Three spinless fermions on a ring with a well

Three spinless fermions (ħ = m = 1) move in the continuum on a ring of circumference 4, with −2 ≤ x ≤ 2, in the potential v(x) = −0.5χ[−0.25, 0.25], where χ is 1 on its interval and 0 elsewhere. They have the softened dipolar repulsion w(r) = 1/(r² + 1)^(3/2) along the chord r = (4/π)|sin(πΔx/4)|. E is the lowest level without flux. What does a flux Φ of half a quantum do?

Bounds, including those on w and one-particle levels, are rounded outwards (lower ones down, upper ones up). Tabulated gaps come from the printed numbers.

The lowest one-particle levels are:
Φ | orbital | free wavenumber | energy to first order in v | certified at least
0 | 1 | 0 | 0 − 0.063 | −0.072
0 | 2, 3 | ±(1/2)π | 1.234 − 0.063 ± 0.056 | 1.116, 1.227
0 | 4, 5 | ±π | 4.935 − 0.063 ± 0.040 | 4.835, 4.911
½ | 1, 2 | ±(1/4)π | 0.308 − 0.063 ± 0.061 | 0.176, 0.306
½ | 3, 4 | ±(3/4)π | 2.776 − 0.063 ± 0.049 | 2.667, 2.762
Dropping w gives E ≥ −0.072 + 1.116 + 1.227 = 2.271, and w ≥ w(4/π) ≥ 0.235 for each of three pairs raises that to 2.976.

A preliminary trial state gives E ≤ 3.39. Bazley's inequality w ≥ P[P(w + c)⁻¹P]⁻¹P − c holds for any projection P and shift c > 0. If P keeps the orbital products with energy under the cutoff 3.39 + 3c, all others stay at or above 3.39, and a finite matrix gives the bound. Projected singly, the pairs in the orbitals (1,2,3), even or odd under exchange, would trade means for harmonic means:
pair | number | ⟨w⟩ | 1/⟨1/(w + 0.7)⟩ − 0.7
(1,2) odd | 1 | 0.505 − 0.177 ≈ 0.328 | 0.315
(1,3) odd | 1 | 0.505 − 0.171 ≈ 0.334 | 0.321
(2,3) odd | 1 | 0.481 − 0.027 ≈ 0.454 | 0.432
First order is about 2.271 + 0.328 + 0.334 + 0.454 ≈ 3.387. The cutoff 5.49 keeps one state and gives 3.340. The best trial state's main configurations in the first eight orbitals have these uncertified weights.
orbitals | energy | in that matrix's lowest state | in the best trial state
(1,2,3) | −0.072 + 1.116 + 1.227 = 2.271 | 1.0000 | 0.9995
(1,4,5) | −0.072 + 4.835 + 4.911 = 9.674 | left out | 0.0004
all others | – | under 0.0005 | 0.0001

Rayleigh–Ritz gives upper bounds, and gaps are relative to w's effect, 1.11.
c | cutoff | states | lower | upper | gap | time
0.7 | 5.49 | 1 | 3.340 | 3.390 | 4.5% | 30 ms
1 | 6.39 | 5 | 3.350 | 3.390 | 3.6% | 30 ms
3 | 12.39 | 14 | 3.3848 | 3.3863 | 0.14% | 40 ms
7 | 24.39 | 39 | 3.385869 | 3.385924 | 0.0050% | 40 ms
15 | 48.39 | 128 | 3.3859046 | 3.3859128 | 0.00074% | 50 ms
At the fixed cutoff 24.39, c = 0.35 gives 3.385520, c = 3.5 gives 3.385828, c = 7 gives 3.385869 and c = 7.7 gives only the omitted states' 24.39 − 3 × 7.7 = 1.29. Altogether 3.3859046 ≤ E ≤ 3.3859128. Even without w, the enclosures of the orbital energies would leave a gap of 6.5×10⁻⁶.

The same method encloses the other state.
state | bound without w | main orbitals and weight | lower | upper | minus E
lowest level at Φ = ½ | 3.149 | (1,2,3), over 99% | 4.2613985 | 4.2614073 | [0.8754857, 0.8755027]
The flux raises the ground state by between 0.8754857 and 0.8755027.

Other repulsions give:
w | ground state at Φ = 0 | at Φ = ½ | shift
0.1/(r² + 1)^(3/2) | [2.38470, 2.38472] | [3.26225, 3.26227] | [0.87753, 0.87757]
0.25/(r² + 1)^(3/2) | [2.55198, 2.55200] | [3.42918, 3.42920] | [0.87718, 0.87722]
0.5/(r² + 1)^(3/2) | [2.83041, 2.83043] | [3.70703, 3.70705] | [0.87660, 0.87664]
1.5/(r² + 1)^(3/2) | [3.93964, 3.93965] | [4.81404, 4.81406] | [0.87439, 0.87442]